Ground-state conditions that use the Hamiltonian: 8 electrons in 7 orbitals of pyrrolidine

Pyrrolidine (C₄H₉N, SMILES C1CCNC1, with its heavy atoms numbered from the left). Bond lengths in Å: C3–N, N–C5 1.45; C3–H10 1.09. We keep 8 electrons in 7 localized RHF/6-31G* orbitals, and freeze the other 32. Filled in the mean field: 1 = σ(C3–N), 2 = σ(N–C5), 3 = σ(C3–H10), 4 = sp(N). Empty: 5 = σ*(C3–N), 6 = σ*(N–C5), 7 = σ*(C3–H10).

H = Σ h_pq E_pq + ½ Σ (pq|rs)(E_pq E_rs − δ_qr E_ps), where E_pq = a_p†a_q + b_p†b_q, and a and b annihilate up and down electrons. Our bounds are for this finite model, defined by these rounded integrals, with h_pq = h_qp, (pq|rs) = (qp|rs) = (rs|pq) and all others zero. Repulsion integrals under 15 were replaced by their mean field. All energies are in millihartree.
h11 = −4279, h22 = −3952, h33 = −3144, h44 = −3709, h55 = −3214, h66 = −2830, h77 = −2269, h12 = −228, h13 = −127, h14 = −131, h15 = 350, h16 = −57, h17 = −48, h23 = 70, h24 = −131, h25 = 94, h26 = −578, h27 = 6, h34 = −4, h35 = −147, h36 = −19, h37 = −326, h45 = 51, h46 = −13, h56 = −40, h57 = 3, h67 = 26
(11|11) = 756, (11|22) = 476, (11|33) = 396, (11|44) = 520, (11|55) = 670, (11|66) = 450, (11|77) = 408, (22|22) = 756, (22|33) = 233, (22|44) = 520, (22|55) = 450, (22|66) = 670, (22|77) = 241, (33|33) = 700, (33|44) = 260, (33|55) = 428, (33|66) = 225, (33|77) = 643, (44|44) = 714, (44|55) = 497, (44|66) = 497, (44|77) = 262, (55|55) = 656, (55|66) = 430, (55|77) = 441, (66|66) = 656, (66|77) = 232, (77|77) = 643
(12|12) = 23, (14|14) = 36, (15|15) = 167, (16|16) = 19, (17|17) = 15, (24|24) = 36, (25|25) = 19, (26|26) = 167, (35|35) = 23, (37|37) = 158, (45|45) = 30, (46|46) = 30, (56|56) = 19, (57|57) = 24
(11|12) = 30, (11|13) = 16, (11|15) = −50, (11|23) = −16, (11|25) = −29, (11|26) = 116, (11|35) = 34, (11|37) = 91, (11|45) = −34, (11|46) = −20, (22|12) = 30, (22|15) = −116, (22|16) = 29, (22|26) = 50, (22|27) = 24, (22|35) = 17, (22|37) = 37, (22|45) = 20, (22|46) = 34, (33|13) = 16, (33|15) = 89, (33|17) = 24, (33|25) = −19, (33|26) = 32, (33|27) = −15, (33|36) = 19, (33|45) = −19, (44|14) = 36, (44|15) = −137, (44|24) = 36, (44|26) = 137, (44|35) = 22, (44|37) = 35, (44|56) = 28, (55|12) = 18, (55|15) = −19, (55|25) = −21, (55|26) = 113, (55|35) = 24, (55|37) = 105, (55|45) = −27, (66|12) = 18, (66|15) = −113, (66|16) = 21, (66|26) = 19, (66|27) = 21, (66|35) = 16, (66|37) = 34, (66|46) = 27, (77|15) = 96, (77|17) = 17, (77|25) = −19, (77|26) = 31, (77|27) = −15, (77|36) = 17, (77|45) = −20
(12|16) = 17, (12|25) = −17, (12|56) = −16, (13|35) = 15, (14|15) = −15, (14|45) = −25, (15|26) = −58, (15|37) = 38, (16|56) = −17, (17|57) = 17, (24|26) = 15, (24|46) = 25, (25|56) = 17, (35|57) = 20

We want to raise a lower bound on the energy E of the lowest singlet by using that it is an eigenstate, and not just any state. The variational 2-RDM (two-electron reduced density matrix) lower bound, or bootstrap, is a semidefinite program. Its unknowns are the one- and two-body moments (expectation values), and it minimizes ⟨H⟩ under conditions that the true state meets. The moments that it finds, the minimizer, need not be those of any state. They can be taken real, and averaged over spin rotations. They obey the sum rules ⟨N⟩ = 8, ⟨E_pq N⟩ = 8⟨E_pq⟩ and ⟨S²⟩ = 0, with ⟨b_p†a_q S₊⟩ = 0 since S₊ = Σ a_p†b_p annihilates a singlet. The usual conditions are ⟨O†O⟩ ≥ 0 for every O that removes two electrons (the P condition), adds two (Q) or moves one (G), and each splits into a singlet and a triplet block by the spin of O. We first tried the removal, attachment and spin-flip conditions below on top of P, Q and G, with thresholds just under the exact ones, but together they closed under 1% of the gap. So, to give them more to do, we start with P alone. At each step we try further conditions, going on to larger ones, up to a limit, if none gains much. We shortlist them by their results, and from that list keep the cheapest that gains at least nine tenths as much as the best.

For orbital 1, say, α1 = a1†a1, β1 = b1†b1, α1′ = 1 − α1, n1 = E11, m1 = 2 − n1, S1 is its spin, and z1, s1 and d1 project on zero, single and double occupation. A configuration lists the number of electrons in each orbital. The upper bound comes from a trial state, here the lowest singlet eigenvector, at −17863.376. Its main configurations, with their weights rounded down, are 2222000 97.3%, 2202002 0.76%, 2022020 0.69%, 0222200 0.68%, 1122110 0.20%, 1212101 0.08%. Numbers are computed in floating point unless they are called proved. Proved bounds are rounded outwards. Unproved energies and gains can be off by 1 in their last digit, as we round them so that they add up. Working uses the printed numbers, an expectation value given without working uses the unrounded moments, and a 0 may be a small number rounded.

If O takes the state into sectors whose energies are all at least E + Δ, then ⟨O†[H, O]⟩ ≥ Δ⟨O†O⟩. With O a combination of single annihilators (removal) or creators (attachment), this is a matrix condition on the two-body moments, as in the extended Koopmans theorem. For spin flips, O is a combination of the a_p†b_q, and we add the same inequality for O†, which cancels the three-body terms.

We need proved thresholds Δ. The trial state proves E ≤ −17863.376, and P, Q and G prove these bounds on the neighbouring sectors, all rounded outwards.
Removing an electron gives a doublet, at least −17479.833. So removal energies are at least −17479.833 − (−17863.376) ≥ 383.
Adding an electron gives a doublet, at least −17271.417. So attachment energies are at least −17271.417 − (−17863.376) ≥ 591.
Flipping a spin gives a triplet, at least −17579.440. So spin-flip energies are at least −17579.440 − (−17863.376) ≥ 283.

Step 1. P alone gives −22869.048, which leaves a gap of 5005.672. We show a few of the moments, rounded, in units of 10⁻³. We mostly pick ones that differ a lot from the trial state's, or that a test below depends on.
moment | meaning | trial state | minimizer
m4 | holes in sp(N) | 1 | 1779
z3 | σ(C3–H10) empty | 8 | −2825
m1m4 | holes in σ(C3–N) times holes in sp(N) | 0 | 2615
m2m3 | holes in σ(N–C5) times holes in σ(C3–H10) | 0 | 10862
S2·S3 | spin correlation of σ(N–C5) and σ(C3–H10) | 0 | −2222
E62 | an electron from σ(N–C5) to σ*(N–C5) | −4 | 890
E73m2 | an electron from σ(C3–H10) to σ*(C3–H10), times holes in σ(N–C5) | 0 | −1040
Against the trial state, the minimizer changes the terms of H that move no electrons by −3213.18. Among the others, it saves most on moving an electron from σ(N–C5) to σ*(N–C5) (−596.71), then an electron from σ(C3–N) to σ(N–C5) (−476.10), then an electron from σ(C3–N) to σ*(C3–N) (−261.81).

The largest Δ at which each condition holds in the trial state is 437 for removal, 627 for attachment and 562 for spin flips, and in the minimizer 1120, −350 and 3. That leaves out the eigenvectors of the right-hand side's matrix with eigenvalues under 0.0001.

At each step we search separately for broken removal, attachment and spin-flip inequalities, and reserve up to two numbered tests for them in this step, and up to one in each later step, even if other kinds of test promise more. To find the other numbered tests, we scan thousands of simple inequalities at the minimizer, and pick a few that it breaks, favouring short ones with a large estimated gain.

(1) This tests the energy of flipping a spin in σ(C3–H10), with O = a3†b3. We write out the commutator's largest terms, with the moments as plain numbers, and add the others last.
⟨[O†, [H, O]]⟩ = ⟨95 E31 + 91 E73m1 + 37 E73m2 + 34 E53m1 + 17 E53m2 + 20 E51m3 + 16 m3E31 + …⟩ = 95(0.6374) + 91(0.5843) + 37(−1.0399) + 34(0.5418) + 17(−0.9939) + 20(0.6815) + 16(0.7762) + 20.63 ≈ 123.45
⟨O†O + OO†⟩ = ⟨m3 − 2 z3⟩ = 3.8151
With Δ = 283, ⟨[O†, [H, O]]⟩ − Δ⟨O†O + OO†⟩ = 123.45 − 283(3.8151) ≈ −956.22, which is impossible. The trial state gives 1.61.

(2) This tests the energy of adding an electron to σ(N–C5) and sp(N), with O = −a2† + 3 a4†.
⟨O†[H, O]⟩ = ⟨−2483 m2m4 − 2259 m1m4 − 6318 z4 − 1959 m4 − 1170 m3m4 − 739.5 E42m3 + 1256.5 E62m4 + …⟩ = −2483(−2.6518) − 2259(2.6145) − 6318(0.7786) − 1959(1.7786) − 1170(−2.6445) − 739.5(−3.8676) + 1256.5(1.7806) + (−3009.97) ≈ −2543.7
⟨O†O⟩ = ⟨½ m2 + (9/2) m4 + 3 E42⟩ = 9.9323
With Δ = 591, ⟨O†[H, O]⟩ − Δ⟨O†O⟩ = −2543.7 − 591(9.9323) ≈ −8413.69, which is impossible. The trial state gives 16.39.

(3) X = α2′ − α3′ − β3′ − 1 takes integer values, so X(X − 1) ≥ 0.
⟨½X(X − 1)⟩ = ⟨1 − α2′ + 2 α3′ + 2 β3′ − α2′α3′ − α2′β3′ + α3′β3′⟩ = 1000 − (−553) + 2(−918) + 2(−918) − 1975 − 3456 + (−2825) = −10375, which is impossible. The trial state gives 1033.

Erdahl's T1 condition is ⟨O†O + OO†⟩ ≥ 0 for any sum O of products of three annihilators. The three-body terms cancel. Three sets in braces give the orbitals for each of O's three factors. We can ask that a few orbitals have a positive reduced density matrix, with only the electron numbers and spins that the other orbitals can complete. Its higher moments are new unknowns, shared with any other condition on those orbitals.
A condition's cost is its number of Lagrange multipliers: one for an equation or inequality, and r(r + 1)/2 for each spin block with r rows, which makes 3724 for P, Q and G. Its least eigenvalue is that of its matrix at the current minimizer, in the moments' units, with a row for each distinct product of operators. Its gain is the rise in the bound when we add it and solve again. A density matrix has a row for each allowed state. Higher moments are chosen to make the least eigenvalue as large as possible, even where kept conditions share them.
To search for good orbitals for a type of condition, we estimate the gains of many choices, solve with up to three of the most promising, and list the best. Other candidates may just take the orbitals of a numbered test. In all we solve with 14 conditions, and list 12.
condition | cost | least eigenvalue | gain
(1) alone | 1 | – | 974.468
(2) alone | 1 | – | 475.700
attachment energies ≥ 591 | 28 | – | 1064.522
removal energies ≥ 383 | 28 | – | 0.000
(3) for every choice of orbitals | 42 | – | 1646.554
T1 on {3}{1,3,7}{1,4,5} | 120 | −2966 | 2271.175
triplet Q | 231 | −999 | 3153.042
density matrices of {1,2,3}, {1,3,7} and {2,3,6} | 315 | −645 | 3107.644
singlet Q | 406 | −2985 | 4106.471
triplet G | 1225 | −5973 | 4569.884
singlet G | 1225 | −11945 | 4978.858
spin-flip energies ≥ 283 | 1225 | – | 1576.876
We keep singlet G, and the gap falls to 26.814.

Step 2.
moment | meaning | trial state | minimizer
d6 | σ*(N–C5) doubly occupied | 8 | 23
m4 | holes in sp(N) | 1 | 30
m2m4 | holes in σ(N–C5) times holes in sp(N) | 0 | 22
m4n6 | holes in sp(N) times electrons in σ*(N–C5) | 1 | 39
E62² | a pair from σ(N–C5) to σ*(N–C5) | −168 | −279
With K = n5 + n6 + n7 electrons excited, ⟨K(K − 1)⟩/⟨K⟩ would be 1 for double excitations alone. It is 1.04 in the trial state and 3.07 in the minimizer, whose excitations come in larger bunches.

(4) This tests the energy of adding an electron to sp(N), with O = a4†.
⟨O†[H, O]⟩ = ⟨241 m4n6 + 241 m4n5 − 233.5 m4 − 251 m2m4 − 251 m1m4 + 131 m4n7 − 130 m3m4 + …⟩ = 241(0.0394) + 241(0.0327) − 233.5(0.0295) − 251(0.0221) − 251(0.0206) + 131(0.0331) − 130(0.0284) + 3.4 ≈ 3.81
⟨O†O⟩ = ⟨½ m4⟩ = 0.0148
With Δ = 591, ⟨O†[H, O]⟩ − Δ⟨O†O⟩ = 3.81 − 591(0.0148) ≈ −4.94, which is impossible. The trial state gives 0.55.

(5) The spin of σ*(N–C5) can't pair fully with σ(C3–N) and σ(N–C5) at once. They have spin j ≤ 1, and its product with a spin ½ is at least −(j + 1)/2. So S6·(S1 + S2) ≥ −s6.
⟨s6 + S1·S6 + S2·S6⟩ = −17 + 3 + (−11) = −25, which is impossible. The trial state gives 0.7.

The stability condition is ⟨[O†, [H, O]]⟩ ≥ 0 for every combination O of the E_pq, which keeps N and S and so can't lower the energy.
We solve with 14 conditions, and list 12.
condition | cost | least eigenvalue | gain
(4) alone | 1 | – | 1.974
removal energies ≥ 383 | 28 | – | 0.000
attachment energies ≥ 591 | 28 | – | 2.096
T1 on {7}{2,3}{4,5,6} | 99 | −14 | 6.935
density matrix of {1,2,6} | 105 | −1.5 | 6.943
(5) for every choice of orbitals | 105 | – | 16.203
triplet Q | 231 | −5.9 | 7.369
density matrices of {1,4,5}, {3,5,7} and {3,6,7} | 315 | −3.6 | 17.055
singlet Q | 406 | −42 | 14.747
stability condition | 1225 | – | 0.000
spin-flip energies ≥ 283 | 1225 | – | 2.363
triplet G | 1225 | −21 | 20.600
We keep triplet G, and the gap falls to 6.214.

Step 3. The unit is now 10⁻⁴.
moment | meaning | trial state | minimizer
d5 | σ*(C3–N) doubly occupied | 77 | 116
m4 | holes in sp(N) | 13 | 76
m3n6 | holes in σ(C3–H10) times electrons in σ*(N–C5) | 3 | 149
S3·S4 | spin correlation of σ(C3–H10) and sp(N) | 0 | −48
E51² | a pair from σ(C3–N) to σ*(C3–N) | −1665 | −1807
⟨K(K − 1)⟩/⟨K⟩ is 2.21, against 1.04 in the trial state.

(6) This tests the energy of flipping a spin in sp(N), with O = a4†b4.
⟨[O†, [H, O]]⟩ = ⟨95 E41 + 95 E42 + 96 S2·S4 − (200/3) E64E42 + (200/3) E54E41 + 96 S1·S4 − 20 E64m1 + …⟩ = 95(0.0017) + 95(0.0014) + 96(−0.0014) − (200/3)(−0.0018) + (200/3)(0.0016) + 96(−0.0008) − 20(−0.0033) + 0.16 ≈ 0.54
⟨O†O + OO†⟩ = ⟨m4 − 2 z4⟩ = 0.0093
With Δ = 283, ⟨[O†, [H, O]]⟩ − Δ⟨O†O + OO†⟩ = 0.54 − 283(0.0093) ≈ −2.09, which is impossible. The trial state gives 0.21.

(7) The spin of σ(C3–N) can couple to σ*(C3–N) only while that holds one electron, and S1·S5 is −¾ in a singlet and ¼ in a triplet. So S1·S5 ≥ −¾ s5.
⟨¾ s5 + S1·S5⟩ = ¾(21) + (−26) = −10.25, which is impossible. The trial state gives 0.4.

We solve with 12 conditions, and list 11.
condition | cost | least eigenvalue | gain
(6) alone | 1 | – | 0.362
density matrix of {1,5} | 15 | −6.2 | 0.489
attachment energies ≥ 591 | 28 | – | 0.000
removal energies ≥ 383 | 28 | – | 0.000
(7) for every choice of orbitals | 42 | – | 0.475
triplet Q | 231 | −19 | 0.778
density matrices of {1,4,5}, {1,5,6} and {2,5,6} | 315 | −10 | 2.411
density matrices of {1,4,5}, {3,5,7} and {3,6,7} | 315 | −10 | 2.229
singlet Q | 406 | −174 | 3.861
T1 on {1,2}{2,5,6}{1,4,5,6} | 480 | −40 | 1.066
spin-flip energies ≥ 283 | 1225 | – | 0.443
The last addition has cut the gain of attachment energies ≥ 591 from 2.096 to 0.000. We keep singlet Q, and the gap falls to 2.353.

Step 4.
moment | meaning | trial state | minimizer
m1m3 | holes in σ(C3–N) times holes in σ(C3–H10) | 13 | 65
m2m3 | holes in σ(N–C5) times holes in σ(C3–H10) | 3 | 143
m3n6 | holes in σ(C3–H10) times electrons in σ*(N–C5) | 3 | 146
E21E65 | electrons from σ(C3–N) to σ(N–C5) and from σ*(C3–N) to σ*(N–C5) | 8 | 41
E61E52 | electrons from σ(C3–N) to σ*(N–C5) and from σ(N–C5) to σ*(C3–N) | −396 | −95
Against the trial state, the minimizer changes the terms of H that move no electrons by +3.72. Among the others, it saves most on moving two electrons from σ(C3–N) and σ(N–C5) to σ*(C3–N) and σ*(N–C5) (−0.86), then a pair from σ(C3–H10) to σ*(C3–N) (−0.69), then a pair from sp(N) to σ*(C3–N) (−0.57).
⟨K(K − 1)⟩/⟨K⟩ is 2.00, against 1.04 in the trial state.

(8) This tests the amplitude for moving two electrons from σ(C3–N) and σ*(C3–N) to σ(N–C5) and σ*(N–C5) with the Q operators u = b1†b5† and v = b2†b6†.
⟨u†u⟩ = ⟨β1′β5′⟩ = ⟨β1′ − β1′β5⟩ = 93 − 94 = −1, which is already impossible
⟨v†v⟩ = ⟨β2′β6′⟩ = ⟨β2′ − β2′β6⟩ = 88 − 88 = 0
⟨u†v⟩ = ⟨b2†b6†b5b1⟩ = 7
For O = u − v, ⟨O†O⟩ = −1 + 0 − 2(7) = −15, which is impossible. The trial state gives 1.9.

T2 is like T1, but for products of a creator followed by two annihilators.
(9) This tests the amplitude for moving a pair from σ(C3–N) to σ(C3–H10) with the T2 operators u = b1†a3a7 and v = b3†a1a7, writing (u,v) for ⟨u†v + vu†⟩.
(u,u) = ⟨β1′α3α7 + β1α3′α7′⟩ = ⟨α3′ − β1′α3′ + β1′α7 − α3′α7⟩ = 89 − 17 + 14 − 87 = −1, which is already impossible
(v,v) = ⟨α1β3′α7 + α1′β3α7′⟩ = ⟨α1′ − α1′β3′ − α1′α7 + β3′α7⟩ = 93 − 17 − 12 + 83 = 147
(u,v) = ⟨−a3†b3†b1a1⟩ = −36
For O = 5u + v, (O,O) = 25(−1) + 147 + 10(−36) = −238, which is impossible. The trial state gives 66. Mixing in 238/304 ≈ 78% of the trial state would repair it, so alone it can close at most that much of the gap.

We solve with 11 conditions, and list 9.
condition | cost | least eigenvalue | gain
(9) alone | 1 | – | 0.184
(8) alone | 1 | – | 0.136
removal energies ≥ 383 | 28 | – | 0.000
attachment energies ≥ 591 | 28 | – | 0.000
density matrix of {1,3,7} | 105 | −1.1 | 0.435
triplet Q | 231 | −10 | 0.415
density matrices of {1,3,7}, {2,5,6} and {3,5,7} | 315 | −1.4 | 0.827
T1 on {1,3}{5,7}{1,2,3,5,7} | 336 | −14 | 0.440
spin-flip energies ≥ 283 | 1225 | – | 0.000
We keep the density matrices of {1,3,7}, {2,5,6} and {3,5,7}, and the gap falls to 1.526.

Step 5.
moment | meaning | trial state | minimizer
m1n5 | holes in σ(C3–N) times electrons in σ*(C3–N) | 315 | 339
m2n7 | holes in σ(N–C5) times electrons in σ*(C3–H10) | 3 | 164
n6n7 | electrons in σ*(N–C5) times electrons in σ*(C3–H10) | 3 | 169
E21 | an electron from σ(C3–N) to σ(N–C5) | 27 | 36
E51² | a pair from σ(C3–N) to σ*(C3–N) | −1665 | −1699
⟨K(K − 1)⟩/⟨K⟩ is 1.80, against 1.04 in the trial state.

(10) This tests the amplitude for moving two electrons from σ(N–C5) and σ*(C3–N) to σ(C3–N) and σ*(N–C5) with the T2 operators u = b1†a2a6, v = b1†a1a6, w = b2†a2a5 and x = b1†a2a5.
(u,u) = ⟨β1′α2α6 + β1α2′α6′⟩ = ⟨α2′ − β1′α2′ + β1′α6 − α2′α6⟩ = 89 − 14 + 14 − 87 = 2
(v,v) = ⟨α1β1′α6 + α1′β1α6′⟩ = ⟨α1′ − α1′β1′ − α1′α6 + β1′α6⟩ = 91 − 75 − 12 + 14 = 18
(w,w) = ⟨α2β2′α5 + α2′β2α5′⟩ = ⟨α2′ − α2′β2′ − α2′α5 + β2′α5⟩ = 89 − 76 − 13 + 14 = 14
(x,x) = ⟨β1′α2α5 + β1α2′α5′⟩ = ⟨α2′ − β1′α2′ + β1′α5 − α2′α5⟩ = 89 − 14 + 78 − 13 = 140
(u,v) = ⟨−a2†a1 + a2†a1β1′ + a2†a1α6⟩ = −18 + 5 + 5 = −8
(u,w) = ⟨−a6†b2†b1a5⟩ = −9
(u,x) = ⟨a6†a5β1′ − a6†a5α2′⟩ = 4 − 3 = 1
(v,w) = 0
(v,x) = ⟨a1†a6†a5a2⟩ = 47
(w,x) = ⟨b2†b1α2′ − b2†b1α5⟩ = 6 − 4 = 2
For O = 5u + 4v + 2w − x, (O,O) = 25(2) + 16(18) + 4(14) + 140 + 40(−8) + 20(−9) − 10(1) + 16(0) − 8(47) − 4(2) = −360, which is impossible. The trial state gives 101. So alone it can close at most 360/461 ≈ 78% of the gap.

(11) This tests the amplitude for moving an electron from σ(C3–N) to σ(N–C5) with the Q operators u = b1†b5† and v = b2†b5†.
⟨u†u⟩ = ⟨β1′β5′⟩ = ⟨β1′ − β1′β5⟩ = 90.6 − 92 = −1.4, which is already impossible
⟨v†v⟩ = ⟨β2′β5′⟩ = ⟨β2′ − β2′β5⟩ = 88.5 − 13.1 ≈ 75
⟨u†v⟩ = ⟨−b2†b1 + b2†b1β5⟩ = −18.2 + 4.8 = −13.4
For O = 6u + v, ⟨O†O⟩ = 36(−1.4) + 75 + 12(−13.4) ≈ −136, which is impossible. The trial state gives 56.

T2′ extends T2 by letting each of its two squares add its own single annihilators, on any of the same orbitals, to O. Braces limit O to some orbitals.
We solve with 19 conditions, and list 12. From a long list like this one we also drop some at random, but never the best of all.
condition | cost | least eigenvalue | gain
(10) alone | 1 | – | 0.131
attachment energies ≥ 591 | 28 | – | 0.000
removal energies ≥ 383 | 28 | – | 0.000
density matrix of {1,2,5} | 105 | −0.41 | 0.327
T2 on {1,2}†{1,2}{5,6} | 172 | −15 | 0.205
(11) for every choice of orbitals | 210 | – | 0.167
triplet Q | 231 | −10 | 0.367
density matrices of {1,2,5}, {1,2,6} and {1,4,5} | 315 | −0.56 | 0.446
T1 on {1,3}{5,7}{1,2,3,5,7} | 336 | −8.8 | 0.151
T1 on {1,2,4,5,6} | 875 | −16 | 0.516
T2′ on {1,2,4,6}†{1,2}{5,6} | 1039 | −15 | 0.272
spin-flip energies ≥ 283 | 1225 | – | 0.000
We keep T1 on {1,2,4,5,6}, and the gap falls to 1.010.

How much does the threshold matter? The least spin-flip energy, from the sectors' lowest eigenvalues, is 556.8. We impose the spin-flip condition with several thresholds, valid or not.
Δ | bound at the start | with our other additions
83 | −21722.445 | −17864.386
283 | −21292.172 | −17864.386
567 | −20203.341 | −17864.308
582 | −20026.547 | −17842.062
662 | −18630.221 | over 100 above the trial state
From Δ = 582 on, a result lies above the trial state's −17863.376. So a threshold that is only guessed can give a false bound.

Our five additions cost 4046. Leaving out each addition in turn would lose 26.459, 0.680, 1.533, 0.515 and 0.516. For comparison, P, Q and G leave 1.938 alone, or 0.032 with all of T2′.

For the conditions that we kept, the Lagrange multipliers write H as a constant plus terms with nonnegative expectation values (a sum-of-squares certificate, too long to print). Rounding them and the trial state, checking in exact arithmetic and rounding the result outwards proves −17864.387 ≤ E ≤ −17863.376.
Evaluating the certificate in the trial state shows where the remaining gap is, rounded so as to add up: 0.033 in P, 0.449 in singlet G, 0.152 in triplet G, 0.088 in singlet Q, 0.102 in the density matrices of {1,3,7}, {2,5,6} and {3,5,7} and 0.186 in T1 on {1,2,4,5,6}.